Ranking eight arrangements of BH₂⁵⁺ at R = 1 bohr

Two electrons move in the continuum around fixed charges Z = 5, 1 and 1. In atomic units Ĥ is the sum of h = −∇²/2 − ΣZ/r for each electron and the Coulomb energies among the electrons and among the centres. With R = 1, the shapes are:
(a) H(1) and H(2) are each a distance R from B, at an angle of 30° (C2v, in the yz plane)
(b) H(1) and H(2) are each a distance R from B, at an angle of 45° (C2v, in the yz plane)
(c) H(1) and H(2) are each a distance R from B, at an angle of 90° (C2v, in the yz plane)
(d) B and H(2) are each a distance R from H(1), at an angle of 90° (Cs)
(e) H(1) and H(2) are each a distance R from B, at an angle of 120° (C2v, in the yz plane)
(f) B and H(2) are each a distance R from H(1), at an angle of 120° (Cs)
(g) H(1) and H(2) are each a distance R from B, at an angle of 150° (C2v, in the yz plane)
(h) B, H(1) and H(2) form an equilateral triangle of side R (C2v, in the yz plane)
How are their lowest singlets and triplets ordered?

Bounds are rounded outwards (lower ones down, upper ones up). Widths come from the printed bounds.

Each shape's own Coulomb energy, and certified bounds on its lowest one-electron levels, are:

shape | centres' energy | lower bounds on the levels of h
(a) | 1/0.5176 + 2·5/1 ≈ 11.932 | 1a₁ −14.518, 2a₁ −6.296, 1b₂ −4.899
(b) | 1/0.765 + 2·5/1 ≈ 11.307 | 1a₁ −14.516, 2a₁ −6.087, 1b₂ −4.975
(c) | 2·5/1 + 1/1.414 ≈ 10.707 | 1a₁ −14.510, 2a₁ −5.583, 1b₂ −5.235
(d) | 1/1 + 5/1 + 5/1.414 ≈ 9.536 | 1a′ −14.216, 2a′ −5.673, 3a′ −4.738
(e) | 2·5/1 + 1/1.732 ≈ 10.577 | 1a₁ −14.506, 1b₂ −5.360, 2a₁ −5.316
(f) | 1/1 + 5/1 + 5/1.732 ≈ 8.887 | 1a′ −14.096, 2a′ −5.531, 3a′ −4.555
(g) | 2·5/1 + 1/1.932 ≈ 10.518 | 1a₁ −14.504, 1b₂ −5.434, 2a₁ −5.090
(h) | 1/1 + 2·5/1 = 11 | 1a₁ −14.512, 2a₁ −5.900, 1b₂ −5.064

The electrons' repulsion is positive, so filling those levels gives a lower bound, called bare. Bazley's bound restores part of the repulsion, by the Cauchy–Schwarz inequality 1/r₁₂ ≥ (Q r₁₂ Q)⁻¹ on a set Q of orbital pairs. Correlated Gaussians give the upper bound. If that lies below Bazley's bound ρ on the next level of the same symmetry (or a later one, if several are treated together), their residual, weighted by the inverse kinetic energy, gives a third lower bound (Temple and Lehmann). The lowest singlet has no node and so is totally symmetric, while for other spins the lower bounds are taken over every symmetry and Gaussians are tried in the likeliest. The leading configurations' weights are uncertified. Energies below include the centres' own, unrounded. Each enclosure's width is divided by the difference between the table's highest and lowest upper bounds, and braces group overlapping enclosures.

singlet | lowest found | bare | Bazley | best enclosure | width
(a) | ¹A₁ (1a₁)² 98% | −17.105 | −14.344 | [−14.1426278, −14.1426068] | 0.00097%
(b) | ¹A₁ (1a₁)² 98% | −17.726 | −14.965 | [−14.7616267, −14.7616078] | 0.00087%
(c) | ¹A₁ (1a₁)² 98% | −18.313 | −15.569 | [−15.3436048, −15.3435905] | 0.00066%
(d) | ¹A′ (1a′)² 98% | −18.897 | −16.133 | [−15.9309539, −15.9309141] | 0.0018%
(e) | ¹A₁ (1a₁)² 98% | −18.435 | −15.696 | [−15.4647431, −15.4647280] | 0.00069%
(f) | ¹A′ (1a′)² 98% | −19.306 | −16.539 | [−16.3175423, −16.3175192] | 0.0011%
(g) | ¹A₁ (1a₁)² 98% | −18.491 | −15.753 | [−15.5190919, −15.5190757] | 0.00074%
(h) | ¹A₁ (1a₁)² 98% | −18.024 | −15.261 | [−15.0619541, −15.0619351] | 0.00087%

So (f) < (d) < (g) < (e) < (c) < (h) < (b) < (a), with (f) the lowest of these by at least 0.3865653. Of 28 comparisons with the upper bounds, the bare bounds settle 0, Bazley's 25 and the best 28. Without the centres' energy the order is (a) < (b) < (h) < (c) < (e) < (g) < (d) < (f).

triplet | lowest found | bare | Bazley | best enclosure | width
(a) | ³A₁ 1a₁ 2a₁ 99% | −8.883 | −7.807 | [−7.795726, −7.795605] | 0.0063%
(b) | ³A₁ 1a₁ 2a₁ 99% | −9.297 | −8.217 | [−8.205376, −8.205221] | 0.0081%
(c) | ³A₁ 1a₁ 2a₁ 98% | −9.386 | −8.314 | [−8.298364, −8.298098] | 0.014%
(d) | ³A′ 1a′ 2a′ 98% | −10.354 | −9.332 | [−9.322809, −9.322029] | 0.041%
(e) | ³A₁ 1a₁ 2a₁ 97% | −9.289 | −8.191 | [−8.177132, −8.176699] | 0.023%
(f) | ³A′ 1a′ 2a′ 98% | −10.741 | −9.738 | [−9.717892, −9.717114] | 0.040%
(g) | ³B₂ 1a₁ 1b₂ 98% | −9.421 | −8.296 | [−8.279192, −8.278886] | 0.016%
(h) | ³A₁ 1a₁ 2a₁ 98% | −9.412 | −8.330 | [−8.321422, −8.321253] | 0.0088%

So (f) < (d) < (h) < (c) < (g) < (b) < (e) < (a), with (f) the lowest of these by at least 0.394305. Of 28 comparisons with the upper bounds, the bare bounds settle 9, Bazley's 28 and the best 28. Without the centres' energy the order is (a) < (b) < (h) < (c) < (d) < (g) < (e) < (f).